²⁴Na in the d5/2–s1/2–d3/2 shell model with a contact force

²⁴Na is modelled as three protons and five neutrons outside an inert ¹⁶O core, in the finite basis of the orbits 0d5/2, 1s1/2 and 0d3/2 at ε = 0, 0.9 and 5.1 MeV. They interact only through the contact force −C b³ δ(r₁ − r₂), for oscillator orbitals of length b, with C = 120 MeV for pairs of isospin 0 and 80 MeV for isospin 1. Bound the ground-state energy E, the lowest of 20,564 levels.

Bounds are rounded outwards (lower ones down, upper ones up). Gaps come from the printed numbers, and each set of other percentages is rounded to sum to 100%, counting any unlisted rest.

Diagonal elements of the interaction V, in MeV:
d5/2–d5/2, J = 0…5: −4.00, −3.26, −0.91, −1.83, −0.38, −2.86
d5/2–s1/2, J = 2, 3: −0.95, −2.38 (T = 0) and −0.95, 0 (T = 1)
d5/2–d3/2, J = 1…4: −7.20, −2.86, −1.49, −2.86 (T = 0) and 0, −0.46, 0, −1.52 (T = 1)
s1/2–s1/2, J = 0, 1: −3.25, −4.88
s1/2–d3/2, J = 1, 2: −2.38, −1.43 (T = 0) and 0, −0.63 (T = 1)
d3/2–d3/2, J = 0…3: −2.67, −2.40, −0.53, −2.40
Between J = 0 pairs in d5/2, s1/2, d3/2, V ≈ [−4.00, −1.37, −3.27; −1.37, −3.25, −1.12; −3.27, −1.12, −2.67].

Average over all determinants of protons (d5/2)³, neutrons (d5/2)⁵. Pair counts times means of the unrounded V, isospin 0 then 1, are 8.75·(−2.5715) + 19.25·(−0.8000) for d5/2–d5/2. With Σε = 0, this centroid gives E ≤ −37.90.

H is the sum over 28 pairs of V + (ε₁ + ε₂)/7, whose lowest eigenvalues, with their (J, T), are at least −10.616 (1, 0), −6.947 (0, 1), −4.215 (3, 0) and −3.775 (2, 0). So E ≥ 28·(−10.616) ≥ −297.25. By Yang's bound one pair state holds at most 8·18/(2·24) = 3 pairs, so filling the multiplets gives E ≥ 9·(−10.616) + 9·(−6.947) + 10·(−4.215) ≥ −200.22.

Minimizing ⟨H⟩ over two-body density matrices that obey necessary conditions gives a lower bound. Coupled to good angular momentum, the matrix has 63 entries, with ⟨T²⟩ ≥ 2. D, Q and G require ⟨O†O⟩ ≥ 0 for O = aa, a†a† and a†a, and T1 and T2 require ⟨O†O + OO†⟩ ≥ 0 for a†a†a† and a†a†a, in blocks labelled by the rank and isospin of O. Where a row's optimum clearly violates a block not yet imposed, one is named. The last row gives up isospin averaging, to fix exactly Z = 3 valence protons.
conditions | blocks, largest size | E ≥ | gap | violated eigenvalue | time
D | 10, 5 | −227.53 | 1177% | G(1, 0): −2.1 | 40 ms
DQ | 20, 5 | −227.53 | 1177% | G(1, 0): −2.1 | 70 ms
DG | 22, 8 | −71.51 | 126% | T2(5/2, 1/2): −0.22 | 80 ms
DQG | 32, 8 | −71.51 | 126% | T2(5/2, 1/2): −0.22 | 0.1 s
+T1 | 45, 22 | −71.49 | 126% | T2(5/2, 1/2): −0.21 | 0.2 s
+T2 | 60, 66 | −63.43 | 72% | – | 1 s
+sharp Z | 64, 130 | −60.06 | 49% | – | 17 s
From above, Hartree–Fock (0.3 s) gives −44.58 and diagonalization (20,564 states, 2 s) gives −52.75. So −60.06 ≤ E ≤ −52.75 MeV, with the lower bound from the +sharp Z row, whose own certificate isn't printed. Gaps to that upper bound are shares of 14.85 MeV, the trial state's gain below the centroid.

In the trial state, the DQG certificate's squares make up its gap of 18.76 MeV (G 76%, D 24%). Of its 12 G blocks, these matter most. Listed, from unrounded values, are the lowest eigenvalue at the DQ optimum, the MeV lost if the block is dropped, its squares' value in the trial state, and the main transitions in its leading square.
block | eigenvalue | loss | value | transitions
(1, 0) | −2.06 | 23 | 1.77 | 50% d3/2→d5/2, 22% d3/2→d3/2, 14% s1/2→s1/2
(3, 0) | −2.02 | 6.5 | 1.89 | 39% d3/2→d5/2, 33% d5/2→d5/2, 21% d3/2→d3/2
(1, 1) | −0.44 | 6.0 | 5.44 | 36% d3/2→d5/2, 22% d5/2→d5/2, 18% s1/2→s1/2
(2, 0) | −2.01 | 4.7 | 1.36 | 36% d3/2→s1/2, 32% d5/2→s1/2, 20% s1/2→d5/2
(2, 1) | −0.42 | 3.4 | 2.48 | 28% d5/2→d5/2, 23% d3/2→d5/2, 20% d3/2→d3/2
(0, 1) | 0.10 | 1.0 | 0.37 | 60% s1/2→s1/2, 21% d3/2→d3/2, 19% d5/2→d5/2
(3, 1) | −0.48 | 0.15 | 0.92 | 41% d5/2→d5/2, 21% d5/2→s1/2, 16% s1/2→d5/2

The orbits' occupations (uncertified), and the number of pairs in the fullest J = 0 isotriplet, with I the total spin:
optimum | d5/2 | s1/2 | d3/2 | pairs | ⟨I²⟩
DQ | 4.44 | 1.33 | 2.23 | 19.00 | −271.3
DQG | 4.54 | 1.72 | 1.74 | 1.80 | 0.03
+T1 | 4.52 | 1.70 | 1.78 | 1.77 | 0.02
+T2 | 5.19 | 1.68 | 1.14 | 1.69 | 1.0
Hartree–Fock | 4.32 | 3.29 | 0.40 | 2.04 | 21.6
diagonalization | 5.06 | 1.87 | 1.07 | 1.35 | 2.0

With ⟨H⟩ ≤ −52.75 added, the last rung proves that the lowest state has, on average, 2.40 to 7.59 nucleons in d5/2, 0.00 to 3.95 in s1/2 and 0.03 to 3.45 in d3/2. So d5/2 holds at least 0.41 fewer than the 8 of simple filling.